Bottom of the lowest band, from local energies, in an orthorhombic lattice with space group P222₁

A particle in the infinite continuum has H = −∇² + V, where

V = −0.1 C₁ + 0.1 C₂ − 0.1 C₃ − 0.05 C₄
C₁ = cos x
C₂ = sin x cos z
C₃ = cos y
C₄ = sin y sin z

The coordinates are the phases bᵢ·r of the cell's reciprocal basis, so ∇² = ∂x² + 1.5∂y² + 0.5∂z², with energies in units of ħ²b₁²/2m. Reciprocal vectors G = (h, j, l) have integer entries, and |G|² = h² + 1.5j² + 0.5l². Bound the least energy E₀, which is measured from V's mean.

Bounds are rounded outwards (lower ones down, upper ones up). Percentages come from the printed numbers.

Term by term V ≥ −(0.1×1 + 0.1×1 + 0.1×1 + 0.05×1) = −0.35, and subdividing the cell proves V ≥ v = −0.242. To improve on E₀ ≥ −0.242, write H = (∇ + ∇S)†·(∇ + ∇S) + ε, with S real and periodic. Here ε = V + ∇²S − |∇S|² is the local energy of exp(−S). The first term is nonnegative and annihilates exp(−S), so min ε ≤ E₀ ≤ max ε (Barta).

Build S from C₁, C₂, C₃ and C₄. Each symmetrized wave C below has −∇²C = tC, so its coefficient in ∇Cᵢ·∇Cⱼ is that in CᵢCⱼ times (tᵢ + tⱼ − t)/2.

wave | t | size at most
C₁ | 1 | 1
C₂ | 1.5 | 1
C₃ | 1.5 | 1
C₄ | 2 | 1
C₅ = cos 2z | 2 | 1
C₆ = cos x cos y | 2.5 | 1
C₇ = cos x sin y sin z | 3 | 1
C₈ = sin x cos y cos z | 3 | 1
C₉ = cos 2x | 4 | 1
C₁₀ = sin 2x cos z | 4.5 | 1
C₁₁ = sin x sin y sin 2z | 4.5 | 1
C₁₂ = cos 2x cos 2z | 6 | 1
C₁₃ = cos 2y | 6 | 1
C₁₄ = sin 2y sin z | 6.5 | 1
C₁₅ = cos 2y cos 2z | 8 | 1

C₁² = 1/2 + (1/2) C₉, so |∇C₁|² = 1/2 − (1/2) C₉
C₁C₂ = (1/2) C₁₀, so ∇C₁·∇C₂ = −(1/2) C₁₀
C₁C₃ = C₆, so ∇C₁·∇C₃ = 0
C₁C₄ = C₇, so ∇C₁·∇C₄ = 0
C₂² = 1/4 + (1/4) C₅ − (1/4) C₉ − (1/4) C₁₂, so |∇C₂|² = 3/8 + (1/8) C₅ + (1/8) C₉ + (3/8) C₁₂
C₂C₃ = C₈, so ∇C₂·∇C₃ = 0
C₂C₄ = (1/2) C₁₁, so ∇C₂·∇C₄ = −(1/4) C₁₁
C₃² = 1/2 + (1/2) C₁₃, so |∇C₃|² = 3/4 − (3/4) C₁₃
C₃C₄ = (1/2) C₁₄, so ∇C₃·∇C₄ = −(3/4) C₁₄
C₄² = 1/4 − (1/4) C₅ − (1/4) C₁₃ + (1/4) C₁₅, so |∇C₄|² = 1/2 − (1/4) C₅ + (1/4) C₁₃ − (1/2) C₁₅

For S = s₁C₁ + s₂C₂ + s₃C₃ + s₄C₄, ε has mean −0.5 s₁² − 0.375 s₂² − 0.75 s₃² − 0.5 s₄², and its terms include C₁ times −0.1 − s₁, C₂ times 0.1 − 1.5 s₂, C₃ times −0.1 − 1.5 s₃ and C₄ times −0.05 − 2 s₄.

The coefficients −0.1, 1/15, −1/15 and −0.025 would make ∇²S cancel V. Tuned for a term-by-term estimate, S = −0.1 C₁ + 0.067 C₂ − 0.067 C₃ − 0.025 C₄ gives
ε = −0.010362625 − 0.0005 C₂ + 0.0005 C₃ − 0.000404875 C₅ + 0.004438875 C₉ − 0.0067 C₁₀ − 0.0008375 C₁₁ − 0.001683375 C₁₂ + 0.0032105 C₁₃ + 0.0025125 C₁₄ + 0.0003125 C₁₅.
The waves add up to at most 0.02111 in size, so E₀ ≥ −0.0315.

Tuned for the true minimum, S = −0.096 C₁ + 0.065 C₂ − 0.066 C₃ − 0.025 C₄ gives
ε = −0.009771875 − 0.004 C₁ + 0.0025 C₂ − 0.001 C₃ − 0.000371875 C₅ + 0.004079875 C₉ − 0.00624 C₁₀ − 0.0008125 C₁₁ − 0.001584375 C₁₂ + 0.00311075 C₁₃ + 0.002475 C₁₄ + 0.0003125 C₁₅.
At (π/2, π/2, π), ε ≈ −0.0186, and subdivision proves −0.0210 ≤ ε ≤ 0.006 everywhere.

Since min ε is concave in S, it can be maximized numerically, and then proved by subdivision. The listed waves join S in order of their terms' sizes in the last ε above. The shortfall is measured from the upper end of −0.0102701 ≤ E₀ ≤ −0.0102700, which Ritz's method and a Schur complement give in 559 fully symmetric functions (the ground state is positive, so it has that symmetry).

waves in S | rounded coefficients of C₁, C₂, C₃, C₄ | E₀ ≥ | relative shortfall | time
C₁, C₂, C₃ and C₄ | −0.095, 0.064, −0.066, −0.024 | −0.0210 | 104% | 0.1 s
+ C₉, C₁₀ | −0.100, 0.066, −0.066, −0.025 | −0.0157 | 53% | 67 ms
+ C₁₂, C₁₃, C₁₄ | −0.100, 0.066, −0.067, −0.025 | −0.0114 | 11% | 0.1 s
+ C₅, C₆, C₇, C₈, C₁₁, C₁₅ | −0.100, 0.067, −0.067, −0.025 | −0.01076 | 4.8% | 0.2 s
+ 15 more from the previous row's ε | −0.100, 0.067, −0.067, −0.025 | −0.010297 | 0.26% | 1.5 s

Add one wave to C₁, C₂, C₃ and C₄ and optimize again, for six of the eleven others. C₉ with a rounded coefficient of 0.00062 gives E₀ ≥ −0.0204 (removing 5.6% of the shortfall), C₁₀ with −0.0012 gives −0.0195 (14%), C₁₂ with 0.00018 gives −0.0206 (3.7%) and C₁₃ with 0.00055 gives −0.0185 (23%). C₁₁ and C₁₄ each remove little or nothing.

Second-order perturbation theory gives −0.1²×(1/2)/1 − 0.1²×(1/4)/1.5 − 0.1²×(1/2)/1.5 − 0.05²×(1/4)/2 ≈ −0.0103125, which is provably too low, by about 0.41% of |E₀|.